Positive kernels for the spin-½ chain with Ising couplings 1/r³ and short-range XX bonds

Each site n ∈ ℤ has a spin Sₙ of length ½ (ħ = 1), and

H = Σₙ Σᵣ J(r) SᶻₙSᶻₙ₊ᵣ + Σₙ [0.5 (SˣₙSˣₙ₊₁ + SʸₙSʸₙ₊₁)],

with J(r) = 1/r³ for every r ≥ 1. Bound the ground-state energy per site, e, with no cut-off on the range.

Bounds are rounded outwards (lower ones down, upper ones up), and each term of a lower bound, such as the self-energy, is rounded down. Gaps and percentages come from the printed numbers.

For a block of ℓ adjacent spins with total spin T, let Q(ℓ) = (Tᶻ)² ≥ 0. Summed over positions, it holds each pair at distance r < ℓ with weight 2(ℓ − r), and each (Sᶻₙ)² with weight ℓ. Since J = 1, 1/8, 1/27, 1/64, 1/125, 1/216, … is convex, the numbers a(ℓ) = [J(ℓ − 1) − 2J(ℓ) + J(ℓ + 1)]/2 are positive: a(4) ≈ 0.00689, a(5) ≈ 0.00213, a(6) ≈ 0.000828, a(7) ≈ 0.000376, …. Per site, the sum of a(ℓ)Q(ℓ) over ℓ ≥ 4 is ½G(0) (Sᶻₙ)² + Σᵣ G(r) SᶻₙSᶻₙ₊ᵣ, where G equals J for r ≥ 3 and continues inwards along a straight line, G(2) = 101/1728, G(1) = 23/288 and G(0) = 175/1728. G is called a positive kernel because this operator is nonnegative. Odd blocks have half-integer spin and Q ≥ 1/4, so it is even at least (1/4)[a(5) + a(7) + …] ≥ 0.0006.

Taking that operator out of H leaves J − G = 265/288 at r = 1 and 115/1728 at r = 2, the short-range terms, and the self-energy −(175/3456) (Sᶻₙ)² = −175/13824. Apart from that constant, this is the sum of the translates of

K = (265/576) (Sᶻ₁Sᶻ₂ + Sᶻ₂Sᶻ₃) + (115/1728) Sᶻ₁Sᶻ₃ + (1/4) (Sˣ₁Sˣ₂ + Sʸ₁Sʸ₂ + Sˣ₂Sˣ₃ + Sʸ₂Sʸ₃),

and so at least K's lowest level per site. The sectors of K begin at −0.31733 for total Sᶻ = ±½ (3 states) and 1705/6912 ≈ 0.247 for ±3/2 (1). So e ≥ −0.3174 − 0.0127 + 0.0006 = −0.3295.

A matrix-product state of bond dimension 24, with blocks of over 49 spins bounded piecewise by Cauchy–Schwarz, gives e ≤ −0.2951. It has ⟨Q(4)⟩ = 0.16, ⟨Q(5)⟩ = 0.27, ⟨Q(6)⟩ = 0.17, ⟨Q(7)⟩ = 0.27 and ⟨Q(12)⟩ = 0.18. Its Σ a(ℓ)[⟨Q(ℓ)⟩ − min Q(ℓ)] over 4 ≤ ℓ ≤ 49 is 0.0013, which is 4% of the gap from −0.2951 down to −0.3295.

Using only blocks with ℓ ≥ 6 gives G(0), …, G(4) ≈ 0.0249, 0.0215, 0.0181, 0.0147, 0.01137, so J − G ≈ 0.9785, 0.1069, 0.0223, 0.0043. Sharing each remaining term unevenly among its copies on five spins gives

K = 0.1 Sᶻ₁Sᶻ₂ + 0.38925 Sᶻ₂Sᶻ₃ + 0.38925 Sᶻ₃Sᶻ₄ + 0.1 Sᶻ₄Sᶻ₅ + 0.1069 Sᶻ₂Sᶻ₄ + 0.01115 Sᶻ₁Sᶻ₄ + 0.01115 Sᶻ₂Sᶻ₅ + 0.0043 Sᶻ₁Sᶻ₅ + 0.1 (Sˣ₁Sˣ₂ + Sʸ₁Sʸ₂) + 0.15 (Sˣ₂Sˣ₃ + Sʸ₂Sʸ₃) + 0.15 (Sˣ₃Sˣ₄ + Sʸ₃Sʸ₄) + 0.1 (Sˣ₄Sˣ₅ + Sʸ₄Sʸ₅).

The sectors of K begin at −0.30614 for total Sᶻ = ±½, −0.185 for ±3/2 and 0.278 for ±5/2. So e ≥ −0.3062 − 0.0032 (self-energy) + 0.0001 (odd blocks) − 0.0001 (rounding of the couplings) = −0.3094.

Below, couplings that fit in a cluster are bounded by minimizing over density matrices with equal left and right marginals. The longer ones are each set to their least value, −0.25 J(r), or absorbed in a kernel that equals J at those distances. It is the straight line, or an optimized one that may hold any squares of weighted sums of 25 adjacent spins and reweight the odd blocks. A gap is the distance to −0.2951 as a fraction of |e| ≈ 0.2951.

spins | ΣJ beyond the cluster | bond by bond | gap | straight line | gap | optimized | gap | its time
3 | 0.077 | −0.345 | 17% | −0.3294 | 12% | −0.3292 | 12% | 0.1 s
4 | 0.040 | −0.342 | 16% | −0.3294 | 12% | −0.3292 | 12% | 0.2 s
5 | 0.024 | −0.315 | 6.7% | −0.3091 | 4.7% | −0.3091 | 4.7% | 0.2 s
6 | 0.016 | −0.314 | 6.4% | −0.3091 | 4.7% | −0.3091 | 4.7% | 0.2 s
7 | 0.012 | −0.306 | 3.7% | −0.3026 | 2.5% | −0.3026 | 2.5% | 0.5 s
8 | 0.0088 | −0.3051 | 3.4% | −0.3026 | 2.5% | −0.3026 | 2.5% | 4 s

Altogether −0.3026 ≤ e ≤ −0.2951. The lower bound comes from the table's optimized entry for seven spins, by a separate certificate that is not printed. On eight spins the optimized kernel leaves a gap of 0.0075, 1.3 times smaller than the 0.0100 from bounding far bonds one by one. The kernels there, and the uncertified means of SᶻₙSᶻₙ₊ᵣ, are:

r | J | straight-line G | optimized G | mean with the optimized G | in the trial state
0 | – | 0.0066 | 0.0078 | – | –
1 | 1.0 | 0.0060 | 0.0074 | −0.179 | −0.183
2 | 0.13 | 0.0054 | 0.0069 | 0.113 | 0.120
3 | 0.037 | 0.0049 | 0.0062 | −0.109 | −0.113
4 | 0.016 | 0.0043 | 0.0054 | 0.100 | 0.103
5 | 0.0080 | 0.0037 | 0.0045 | −0.109 | −0.101
6 | 0.0046 | 0.0031 | 0.0036 | 0.113 | 0.097
7 | 0.0029 | 0.0025 | 0.0028 | −0.179 | −0.096